Classical Heisenberg spins on the rectangular lattice, with J₁, J₂, J₄ and J₆

The infinite rectangular lattice consists of the integer points (x, y), with metric R² = x² + 2y². Each site has a classical unit vector S in three dimensions, and H = Σ J Sᵢ·Sⱼ, counting each pair once, with couplings labelled by symmetry class.

class | R² | example | pairs per site
1 | 1 | (0,0) to (1,0) | 1
2 | 2 | (0,0) to (0,1) | 1
4 | 4 | (0,0) to (2,0) | 1
6 | 8 | (0,0) to (0,2) | 1

Bound the ground-state energy per site, E₀, for (J₁, J₂, J₄, J₆) = (10, 3, 9, 9), (8, −4, −1, 1), (−6, −1, 1, 1) and (10, 2, 4, 1).

Decimal bounds are rounded outwards (lower ones down, upper ones up). The field that saturates the spins is rounded up, and gaps come from the printed bounds.

The Luttinger–Tisza method relaxes |S| = 1 on every site to ⟨|S|²⟩ = 1 on average. The energy is then a quadratic form in Fourier modes, so E₀ ≥ min λ(k), where λ is Λ = ½ Σ J e^(ik·r), summed over the separations r. Here k·r = ux + vy.
Λ = J₁ cos u + J₂ cos v + J₄ cos 2u + J₆ cos 2v

Symmetric points of the zone give:
k₁ = (0°, 0°): J₁ + J₂ + J₄ + J₆
k₂ = (180°, 0°): J₂ + J₄ + J₆ − J₁
k₃ = (0°, 180°): J₁ − J₂ + J₄ + J₆
k₄ = (180°, 180°): J₄ + J₆ − J₁ − J₂

For (10, 3, 9, 9), in terms of each class's mean C = ⟨Sᵢ·Sⱼ⟩, the energy per site is E = 10C₁ + 3C₂ + 9C₄ + 9C₆ ≥ −31. A squared sum of the spins a, b, c, … of a cluster is never negative, and averaging it over the cluster's symmetry images constrains these means. Brackets give the classes of its pairs. Elaborate squares can do better than simple ones, but are listed only where they match the best bound from λ.
On the straight row a (0,0), b (1,0), c (2,0) [ab, bc in class 1; ac in 4], L₁ = ⟨|a + b + c|²⟩ = 3 + 4C₁ + 2C₄ ≥ 0.
On the straight row a (0,0), b (0,1), c (0,2) [ab, bc in 2; ac in 6], L₂ = ⟨|a + b + c|²⟩ = 3 + 4C₂ + 2C₆ ≥ 0. So E + 85/4 = (5/2)L₁ + (3/4)L₂ + 4(1 + C₄) + (15/2)(1 + C₆) ≥ 0.
In floating point, λ = 31, 11, 25, 5 at the symmetric points. The least found is −19.5139, at k = (106.1°, 94.8°). A grid of N steps along each reciprocal period misses at most B(2π/N)²/8, where B sums bounds on Λ's second derivatives in those phases. With B = 85, the grids N = 8, 64, 8192 (refined only where needed, in interval arithmetic) have the least λ = −18, −19.5072, −19.51389, and so prove E₀ ≥ −24.6, −19.610, −19.5139.
Coplanar spins at azimuth k·r on the site at r, with k = (106.1°, 94.8°), all at polar angle 90° (as whenever none is given), have C = (−0.27731, −0.08368, −0.84619, −0.98600) and E ≤ −19.5138. So −19.5139 ≤ E₀ ≤ −19.5138. Relative to the size of the upper bound, the gaps were 59% (bonds), 8.9% (squares) and 0.00051% (Luttinger–Tisza, all from the grid and rounding). The lower bound used only ⟨|S|²⟩ = 1, so it holds for every mode. The uniform mode has eigenvalue 31, so at magnetization M, E ≥ −19.5139 + 50.5139M², and a field h ≥ 101.03, which adds −hM, saturates the spins.

For (8, −4, −1, 1), E = 8C₁ − 4C₂ − C₄ + C₆ ≥ −14.
On the sites of L₂, ⟨|2b − a − c|²⟩ = 6 − 8C₂ + 2C₆, so L₃ = 3 − 4C₂ + C₆ ≥ 0. So E + 12 = L₃ + 8(1 + C₁) + (1 − C₄) ≥ 0.
Here λ = 4, −12, 12, −4 at the symmetric points. The least found is −12, at k₂.
Collinear spins with k = (180°, 0°) have C = (−1, 1, 1, 1) and E = −12. So E₀ = −12. The gaps were 17% (bonds) and 0 (squares).

For (−6, −1, 1, 1), E = −6C₁ − C₂ + C₄ + C₆ ≥ −9.
On the sites of L₁, ⟨|2b − a − c|²⟩ = 6 − 8C₁ + 2C₄, so L₄ = 3 − 4C₁ + C₄ ≥ 0.
On the sites of L₂, L₅ = ⟨|2a − b + 2c|²⟩ = 9 − 8C₂ + 8C₆ ≥ 0. So E + 49/8 = L₄ + (1/8)L₅ + 2(1 − C₁) ≥ 0.
Here λ = −5, 7, −3, 9 at the symmetric points. A numerical search suggests the line k = (0, q). Along it, with t = cos q, λ = 2t² − t − 6, which is least at t = 1/4, where it is −49/8. The least found is −49/8, at k = (0°, 75.5°).
Coplanar spins with k = (0°, 75.5°) have C = (1, 0.2503800, 1, −0.8746197) and E ≤ −6.1249. So −49/8 ≤ E₀ ≤ −6.1249. The gaps were 47% (bonds) and 0.0016% (squares, at the level of rounding).

For (10, 2, 4, 1), E = 10C₁ + 2C₂ + 4C₄ + C₆ ≥ −17.
On the sites of L₁, ⟨|a + 2b + c|²⟩ = 6 + 8C₁ + 2C₄, so L₆ = 3 + 4C₁ + C₄ ≥ 0. So E + 9 = (3/2)L₁ + (1/2)L₂ + L₆ ≥ 0.
Here λ = 17, −3, 13, −7 at the symmetric points. The least found is −69/8, at k = (128.7°, 120°). With B = 32, the grids N = 8, 64, 8192 have the least λ = −8.4853, −8.6227, −8.6250, and so prove E₀ ≥ −11.0, −8.662, −8.6251.
Coplanar spins with k = (128.7°, 120°) have C = (−0.62524, −1/2, −0.21814, −1/2) and E ≤ −8.6249. So −8.6251 ≤ E₀ ≤ −8.6249. The gaps were 97% (bonds), 4.3% (squares) and 0.0023% (Luttinger–Tisza, all from the grid and rounding).